Ground state of 4 logarithmic charges on the interval (−1, 3) beside 3 fixed charges

4 classical unit charges move on the interval (−1, 3), with the pair energy −ln|x − x′|. Each also has the energy U(x) = −3 ln|x + 1| − 3 ln|x| − (3/2) ln|x − 3|, from a charge 3 fixed at −1, a charge 3 fixed at 0 and a charge 3/2 fixed at 3. Find the lowest energy E₀, and how many charges lie on each side of 0.

Bounds, including the cost of any other n, are rounded outwards (lower ones down, upper ones up). Gaps come from the printed bounds.

With the order fixed, and the number n of charges left of 0, every term is convex, so the energy lies above its tangent plane and a stationary point is that sector's minimum. Following Stieltjes, let y = Π(x − x_i). The force on x_i from the other mobile charges is y″/(2y′), and must equal U′ = −3/(x + 1) − 3/x − (3/2)/(x − 3). So (x³ − 2x² − 3x)y″ + (15x² − 27x − 18)y′ vanishes at all 4 zeros of y, and is a multiple of y. The leading power fixes the factor as 72x + λ, with λ still free.

Moving 72xy to the left leaves a tridiagonal eigenvalue problem for λ:
1 ↦ −72x
x ↦ −57x² − 27x − 18
x² ↦ −40x³ − 58x² − 42x
x³ ↦ −21x⁴ − 93x³ − 72x²
x⁴ ↦ −132x⁴ − 108x³
The leading minors of λ minus this matrix, by the three-term recursion, are
λ
λ² + 27λ − 1296
λ³ + 85λ² − 2124λ − 75168
λ⁴ + 178λ³ + 2901λ² − 350460λ − 3258144
λ⁵ + 310λ⁴ + 24129λ³ − 160308λ² − 44701632λ − 259593984

The last has 5 real roots. Each gives a y with a different n, as isolating its zeros in interval arithmetic shows, so every sector is covered. Σx and E use the unrounded zeros.
λ | Σx | zeros | n | E, at least
−174.825 | −2.039 | −0.789, −0.608, −0.415, −0.228 | 4 | 19.1764
−112.138 | 0.946 | −0.741, −0.524, −0.297, 2.508 | 3 | 3.2030
−56.047 | 3.617 | −0.674, −0.401, 2.044, 2.647 | 2 | −8.0245
−6.049 | 5.998 | −0.563, 1.597, 2.249, 2.715 | 1 | −14.9735
39.058 | 8.146 | 1.193, 1.833, 2.363, 2.756 | 0 | −17.891972
Each sector attains its E, so −17.891972 ≤ E₀ ≤ −17.891971, with n = 0. Any other n costs at least 2.9 more. For n = 0, y ≈ x⁴ − 8.146x³ + 24.19x² − 30.91x + 14.24.

Cluster bounds, for comparison. Averaging over all subsets of m charges, E is 12/(m(m − 1)) times the mean energy of a subset in the weaker field tU, with t = (m − 1)/3. The same equation gives a subset's minimum. The last column is the gap per pair, relative to the unit coupling.
m | t | best positions | minimum | factor | lower bound | gap
2 | 1/3 | 1.415, 2.656 | −3.41467 | 6 | −20.489 | 43%
3 | 2/3 | 1.271, 2.115, 2.723 | −9.37054 | 2 | −18.742 | 14%